Is there a gap in a chain of 4 species with biased exchange?

Each site of an infinite chain has the states |0⟩, |1⟩, |2⟩, |3⟩, and H = Σhᵢ, where hᵢ acts on 2 consecutive sites as P₁ + P₂ + P₃ + P₄ + P₅ + (1/4)P₆, with orthogonal projectors on
P₁: |02⟩ − 4|20⟩
P₂: |03⟩ − 4|30⟩
P₃: |12⟩ − 4|21⟩
P₄: |13⟩ − 4|31⟩
P₅: |23⟩ − 4|32⟩
P₆: the span of |11⟩, |22⟩, |33⟩
Bound Δ, the infimum of the positive spectrum over all finite defects and domain walls between zero-energy states.

All bounds are rounded outwards (lower ones down, upper ones up). The percentage width comes from the printed bounds, as does the percentage after “at least”, which is rounded down.

The moves conserve the counts N(1), N(2) and N(3). Up to period 3, the repeating patterns on which no term acts are 0, 01 and 001.

Upper bounds. H maps a finite defect in such patterns only to other shapes and positions of it, and any positive level among these is at least Δ (z is the Bloch phase per step, tried at ±1). A search of hundreds of defects for low levels gave these examples:
- …000 2 000… only hops, in steps of 1. On it 17H = 17 − 4z − 4z⁻¹. At z = 1 this is 9/17.
- …000 11 000… cannot move. On it H = 1/4.

On 3 sites, h₁+h₂ splits the strings on which it acts into connected classes:
002 020 200 (and 5 more with this spectrum): [[1,−4,0], [−4,17,−4], [0,−4,16]]/17, eigenvalues 0, 13/17, 21/17
011 (and 1 more with this spectrum): 1/4
022 202 220 (and 7 more with this spectrum): [[21,−16,0], [−16,68,−16], [0,−16,81]]/68, characteristic polynomial 4624x³ − 11560x² + 8125x − 1317, eigenvalues 0.231, 0.902, 1.37
023 032 203 230 302 320 (and 1 more with this spectrum): [[2,−4,−4,0,0,0], [−4,17,0,0,−4,0], [−4,0,17,−4,0,0], [0,0,−4,17,0,−4], [0,−4,0,0,17,−4], [0,0,0,−4,−4,32]]/17, eigenvalues 0, 13/17 (×2), 21/17 (×2), 2
111 (and 2 more with this spectrum): 1/2

A short certificate, checked exactly, is M = {h₁,h₂} + ΣᵢΣ_P aᵢ(P) g(P) Pᵢ ≥ 0, where h = Σg(P) P:
projector | g | a₁, a₂ | g − Σa
P₁, P₂ | 1 | 0.6, 0.23 | 0.17
P₃, P₄, P₅ | 1 | 0.4, 0.43 | 0.17
P₆ | 1/4 | 0.04, 0.04 | 0.17
The anticommutators have total weight 1 at distance 1, as in H², and farther terms commute and have products ≥ 0. So the translates of M add up to at most H² − 0.17H, and Δ ≥ 0.17.

Lower bounds. Let εₘ be the least nonzero level of m consecutive terms with open ends. Terms more than 1 apart commute, so their products are ≥ 0, and ‖h‖ ≤ 1. Squaring the block and adding its translates, as Knabe did, then gives Δ ≥ (mεₘ − 1)/(m − 1). Gosset and Mozgunov's weights j(m + 1 − j) on the terms give (35/32)(ε₅ − 1/7) at m = 5. More flexibly, a semidefinite program makes Σᵢⱼhᵢhⱼ/(m − |i − j|) − γΣhᵢ/m + Y⊗1 − 1⊗Y ≥ 0 on the block, where Y acts on the excited states of m − 1 terms, within each class of strings that they connect. Over all translates Y cancels and only distant products are missing, so H² ≥ γH and Δ ≥ γ.
m | largest matrix | εₘ ≥ | in the class of | Knabe | Gosset–Mozgunov | unknowns in Y | γ | seconds
2 | 6 | 0.2309 | 022 | none | none | 8 | 0.200 | 0.05
3 | 12 | 0.2140 | 0223 | none | none | 101 | 0.2417 | 0.2
4 | 30 | 0.2123 | 00223 | none | 0.0146 | 967 | 0.24951 | 0.9
5 | 90 | 0.2121 | 000223 | 0.0151 | 0.0757 | – | not run | 0.1

What mattered at m = 4. Each version of that inequality is limited by a worst block state (uncertified), whose products at distance 0, 1, … add up to about the best γ, in units of its energy. With Y = 0 it has 1, 6, 89, 4% of its energy on successive terms (averaged over degenerate states), whereas Y forces equal shares.
version | % of its energy in the leading parts of h | products by distance | γ
Y = 0 | P₆: 91, P₁: 4, P₅: 3, P₃: 2, the rest: <1 | 0.317, −0.134, 0.0004, ≈0 | 0.183
no products beyond distance 1 | P₆: 100, the rest: <1 | 0.251, −0.002 | 0.24917
full | P₆: 100, the rest: <1 | 0.250, −0.001, ≈0, 0.0001 | 0.24951

So 0.24951 ≤ Δ ≤ 1/4, a width of 0.20% of the upper bound. The level ε₅ ≤ 0.2122, with ≈0, <1, 3, 94, 3% of its energy on successive terms (averaged over its degenerate states), lies at least 14% below Δ: the ends put it inside the bulk gap.